Bounds on the spin states of a linear trimer of e_g ions with three electrons

The cluster has six orbitals and three electrons, with model parameters in eV:
- ions A, B and C: orbitals z² and x²−y² at ε = 0; U = 2, J = 0.3
Each atom has Σ εᵢnᵢ + U Σ nᵢ↑nᵢ↓, plus Kanamori's (U − 5J/2)nᵢnⱼ − 2J Sᵢ·Sⱼ + J(c†ᵢ↑c†ᵢ↓cⱼ↓cⱼ↑ + h.c.) for each pair of its orbitals. The hopping −t Σσ (c†ᵢσ cⱼσ + h.c.) has t = 1 for A(z²)–B(z²) and B(z²)–C(z²).

E(S) is this finite model's lowest energy with total spin S. Which spin is lowest, and how much of the Hilbert space does a proof need?

Bounds are rounded outwards (lower ones down, upper ones up, after a tiny safety margin that can shift even round values). Unless stated otherwise, differences and percentages come from the printed numbers.

Write n(s) for an atom with n electrons and spin s. The atomic multiplets used below are
- A, B and C: 0(0) at 0; 1(1/2) at 0; 2(1) at 1.1; 2(0) at 1.7 and 2.3; 3(1/2) at 4.5

Sort the states of spin S into classes by the multiplet on each atom, merging classes that differ by a symmetry of the bond pattern. If a state's parts have lengths xₖ, then ⟨H⟩ ≥ Σ fₖxₖ² − 2Σ τₖₗxₖxₗ, where fₖ is class k's atomic energy and τₖₗ, for l < k, is the norm of the hopping between two classes. So this comparison matrix's lowest eigenvalue bounds E(S) from below. H also conserves the parity of the electron count in each of {A(z²), B(z²), C(z²)}, A(x²−y²), B(x²−y²) and C(x²−y²), so each parity sector can have its own matrix, and E(S) is at least the least of their bounds. Numerically a lowest state lies in (odd, even, even, even) for S = 1/2 and (even, even, odd, even) for S = 3/2. There the matrix has nine classes for S = 1/2 and two classes for S = 3/2.

class | A B C | f | τ to earlier rows, S = 1/2 | τ to earlier rows, S = 3/2 | x² at the bound, S = 1/2 | true weight
1 | 1(1/2) 1(1/2) 1(1/2) | 0 | – | – | 0.585 | 0.609
2 | 1(1/2) 2(1) 0(0) | 1.1 | no such state | 1.41 to 1 | – | –
3 | 1(1/2) 2(0) 0(0) | 1.7 | 1.22 to 1 | no such state | 0.110 | 0.099
4 | 2(0) 0(0) 1(1/2) | 1.7 | 1.22 to 1 | no such state | 0.096 | 0.102
5 | 2(0) 1(1/2) 0(0) | 1.7 | 0.500 to 3, 1.00 to 4 | no such state | 0.032 | 0.030
6 | 1(1/2) 2(0) 0(0) | 2.3 | 1.22 to 1, 0.500 to 5 | no such state | 0.081 | 0.072
7 | 2(0) 0(0) 1(1/2) | 2.3 | 1.22 to 1 | no such state | 0.066 | 0.070
8 | 2(0) 1(1/2) 0(0) | 2.3 | 0.500 to 3, 0.500 to 6, 1.00 to 7 | no such state | 0.020 | 0.018
9 | 0(0) 3(1/2) 0(0) | 4.5 | 1.00 to 3, 1.00 to 6 | no such state | 0.009 | <10⁻⁵
10 | 3(1/2) 0(0) 0(0) | 4.5 | 0.707 to 5, 0.707 to 8 | no such state | 0.001 | 0.00002

With their entries unrounded, the matrices' lowest eigenvalues are at least −1.895 and −0.968. Next, keep all states below a cut in f. Alone they give an upper bound. Keeping their coupling to the rest, whose own block is replaced by floors from its comparison matrix, gives a lower bound. For S = 1/2 the cuts keep 16 and 64 of 70 states. The last row is a verified diagonalization, and the others took 0.1 s in all.

method | E(1/2) | E(3/2)
classes by charge alone | ≥ −2.510 | ≥ −1.805
classes by multiplet | ≥ −2.946 | ≥ −1.805
classes by multiplet and parity | ≥ −1.940 | ≥ −0.968
cut at 1 eV | [−1.940, 0.001] | [−0.968, 0.001]
cut at 3 eV | [−1.831, −1.830] | [−0.968, −0.967]
all states | [−1.8309, −1.8308] | [−0.9674, −0.9673]

For S = 1/2 the multiplet bound in the sector shown misses the last row's upper end by 0.0642 eV, or 3.5% of |E(1/2)|, which measures the gain from hopping. Making the true state's couplings between classes all negative accounts for 12% of the unrounded slack; that part is interference around loops of classes. Finer classes needn't help: for S = 1/2, splitting the charge classes by multiplet lowers the bound. The ground state is a doublet, and the quartet is 863.4 to 863.6 meV higher. Given its upper bound, the rows down to classes by charge alone already exclude the other spin shown.

With every hopping scaled, the bound by multiplet and parity and a numerical eigenvector give these brackets.

factor | E(1/2) | E(3/2) | width/|E(1/2)|
0.25 | [−0.193, −0.180] | [−0.10384, −0.10383] | 7.2%
0.5 | [−0.669, −0.626] | [−0.34583, −0.34582] | 6.9%
1.5 | [−3.335, −3.163] | [−1.64147, −1.64146] | 5.4%
2 | [−4.772, −4.535] | [−2.33141, −2.33140] | 5.2%